Sums of squares for the gap of a 6-state chain with a matrix-product ground state

On an infinite chain with the states |0⟩, |1⟩, |2⟩, |3⟩, |4⟩, |5⟩, Ω has amplitudes ⋯A(s₁)A(s₂)⋯, where
A(0) = [[2,0,0], [0,3,0], [0,0,1]]
A(1) = [[0,2,0], [0,0,0], [0,0,0]]
A(2) = [[0,0,0], [1,0,0], [0,2,0]]
A(3) = [[0,1,0], [0,0,1], [0,0,0]]
A(4) = [[2,0,0], [0,1,0], [0,0,2]]
A(5) = [[0,0,0], [1,0,0], [0,−2,0]]
In H = Σhᵢ, each h projects 2 adjacent sites on the kernel of their density matrix in Ω. Bound the bulk gap Δ.

All bounds are rounded outwards (lower ones down, upper ones up). The percentage width comes from the printed bounds, as does the factor after “at least”, which is rounded down.

The entries of A(s₁)A(s₂) give the 2-site states that occur in Ω:
(1,1): 4|00⟩ + 4|04⟩ + 2|12⟩ + 2|15⟩ + |32⟩ + |35⟩ + 4|40⟩ + 4|44⟩
(1,2): 4|01⟩ + 2|03⟩ + 6|10⟩ + 2|14⟩ + 3|30⟩ + |34⟩ + 4|41⟩ + 2|43⟩
(1,3): 2|13⟩ + |33⟩
(2,1): 3|02⟩ + 3|05⟩ + 2|20⟩ + 2|24⟩ + |42⟩ + |45⟩ + 2|50⟩ + 2|54⟩
(2,2): 9|00⟩ + 3|04⟩ + 2|21⟩ + |23⟩ + 2|32⟩ − 2|35⟩ + 3|40⟩ + |44⟩ + 2|51⟩ + |53⟩
(2,3): 3|03⟩ + |30⟩ + 2|34⟩ + |43⟩
(3,1): 2|22⟩ + 2|25⟩ − 2|52⟩ − 2|55⟩
(3,2): 2|02⟩ − 2|05⟩ + 6|20⟩ + 2|24⟩ + 4|42⟩ − 4|45⟩ − 6|50⟩ − 2|54⟩
(3,3): |00⟩ + 2|04⟩ + 2|23⟩ + 2|40⟩ + 4|44⟩ − 2|53⟩
They span 9 of 36 dimensions. Products of length 2 span all 3×3 matrices and 3 sites have exactly 9 zero-energy states. So on any longer stretch those differ only by their end indices, and Ω is the infinite chain's only one. The range of h, split into the parts P that it does not mix, is the orthogonal complement, spanned by these vectors:
P₁: |11⟩
P₂: |31⟩
P₃: |04⟩ − |40⟩; |12⟩ − |15⟩; |21⟩ − |51⟩; |15⟩ − |32⟩ − |35⟩; |21⟩ − |23⟩ − |53⟩; |21⟩ − |32⟩ + |35⟩ + |51⟩; |04⟩ − |12⟩ − |15⟩ − |21⟩ − |23⟩; |04⟩ − |21⟩ + |23⟩ + |40⟩ − 2|44⟩ − |51⟩ − |53⟩; 2|00⟩ − 2|04⟩ − |21⟩ − |23⟩ − |32⟩ + |35⟩ − |40⟩ + |44⟩ − |51⟩ − |53⟩
P₄: |01⟩ − |41⟩; |01⟩ − |10⟩ + |14⟩; |01⟩ − |10⟩ − |14⟩ + |41⟩; |01⟩ − |30⟩ + |34⟩ − |43⟩; |03⟩ + |14⟩ − |30⟩ − |34⟩; |03⟩ + |30⟩ − |34⟩ − 2|43⟩
P₅: |02⟩ − |20⟩ − |45⟩; |02⟩ − |42⟩ − |54⟩; |05⟩ − |24⟩ − |45⟩; |05⟩ − |42⟩ − |50⟩; |02⟩ − |05⟩ − |24⟩ + |54⟩; |02⟩ + |05⟩ − |20⟩ − |24⟩ + |42⟩ + |45⟩ − |50⟩ − |54⟩
P₆: |13⟩ − 2|33⟩
P₇: |22⟩ − |25⟩; |22⟩ + |52⟩; |22⟩ + |55⟩

The transfer map E(X) = ΣA(s)XA(s)ᵀ is [[8,5,0], [2,10,1], [0,8,5]] on X₁₁,X₂₂,X₃₃, [[8,1], [0,5]] on X₁₂,X₂₃ (likewise transposed) and 6 on X₁₃ (likewise transposed). From (x − 5)²(x − 6)²(x − 8)²(x − 13)(x² − 10x + 22) = 0 its top eigenvalue is λ = 13, with left eigenvector L = diag(16, 40, 5) and right R = diag(1, 1, 1). The next in modulus is 8, so the correlation length is 2.06.

One site has density matrix [[429,0,0,0,194,0], [0,64,0,32,0,0], [0,0,60,0,0,20], [0,32,0,56,0,0], [194,0,0,0,124,0], [0,0,20,0,0,60]]/793. A single mode Σₓe^(ikx)(Oₓ − ⟨O⟩)Ω is orthogonal to Ω, so Δ is at most its energy f/S, where f and S are the Fourier sums over all x of ⟨O₀†HOₓ⟩ and of the connected Cₓ = ⟨O₀†Oₓ⟩. Cₓ and S come from unrounded values. The 9 best distinct bounds from the |s⟩⟨t| (all of these have ⟨O⟩ = 0), with k the best multiple of π/2 or π/3 for each O:
O | C₀, C₁, C₂ | f | k | S | Δ ≤
|0⟩⟨1| | 64/793, 0.0372, 0.0229 | 0.06462 − 0.001797 cos k | 0 | 0.2744 | 0.229
|0⟩⟨2| | 60/793, 0.0291, 0.0219 | 0.0655 − 0.0105 cos k | 0 | 207/793 | 0.211
|0⟩⟨3| | 56/793, 0.0210, 0.0104 | 0.0697 − 0.00708 cos k | 0 | 126/793 | 0.395
|0⟩⟨5| | 60/793, 0.0291, 0.0112 | 0.06548 + 0.001919 cos k | 0 | 135/793 | 0.396
|2⟩⟨0| | 33/61, 0.0291, 0.0219 | 0.652 − 0.244 cos k | 0 | 576/793 | 0.562
|3⟩⟨0| | 33/61, 0.0210, 0.0104 | 0.6270 − 0.2506 cos k | 0 | 499/793 | 0.599
|4⟩⟨1| | 64/793, 0.0124, 0.00764 | 0.0986 − 0.0282 cos k | 0 | 576/3965 | 0.485
|4⟩⟨2| | 60/793, 0.0116, 0.00686 | 0.09323 − 0.02368 cos k | 0 | 106/793 | 0.521
|4⟩⟨5| | 60/793, 0.0116, 0.00567 | 0.0932 − 0.0222 cos k | 0 | 98/793 | 0.575
Optimizing a plane wave of one tensor B that replaces the A's on 1, 2 sites (45, 270 parameters, 0.3 s) gives Δ ≤ 0.0817, 0.0804 at k = 0.

Lower bounds. Let εₘ be the least nonzero level of m consecutive terms with open ends. Terms more than 1 apart commute, so their products are ≥ 0, and ‖h‖ ≤ 1. Squaring the block and adding its translates, as Knabe did, then gives Δ ≥ (mεₘ − 1)/(m − 1), which no length below makes positive. More flexibly, a semidefinite program makes Σᵢⱼhᵢhⱼ/(m − |i − j|) − γΣhᵢ/m + Y⊗1 − 1⊗Y ≥ 0 on the block, where Y acts on the excited states of m − 1 terms, within each class of strings that they connect. Over all translates Y cancels and only distant products are missing, so H² ≥ γH and Δ ≥ γ.
m | largest matrix | εₘ ≥ | unknowns in Y | γ | seconds
2 | 56 | 0.4190 | 96 | 0.0113 | 0.2
3 | 304 | 0.2609 | 4196 | 0.0614 | 31

What mattered at m = 2. Each version of that inequality is limited by a worst block state (uncertified), whose products at distance 0, 1, … add up to about the best γ, in units of its energy.
version | % of its energy in the leading parts of h | products by distance | γ
Y = 0 | P₃: 50, P₅: 46, P₇: 4 | 1.000, −1.162 | none
full | P₃: 38, P₄: 33, P₅: 22, P₁: 2, the rest: 5 | 1.0000, −0.9887 | 0.0113
The best trial state puts 8, 2, 31, 51, 7, 1, <1% of its energy in P₁, P₂, P₃, P₄, P₅, P₆, P₇.

So 0.0614 ≤ Δ ≤ 0.0804, a width of 24% of the upper bound. The level ε₃ exceeds Δ by a factor of at least 3.2. A ring of 5 sites has gap 0.0770 (uncertified).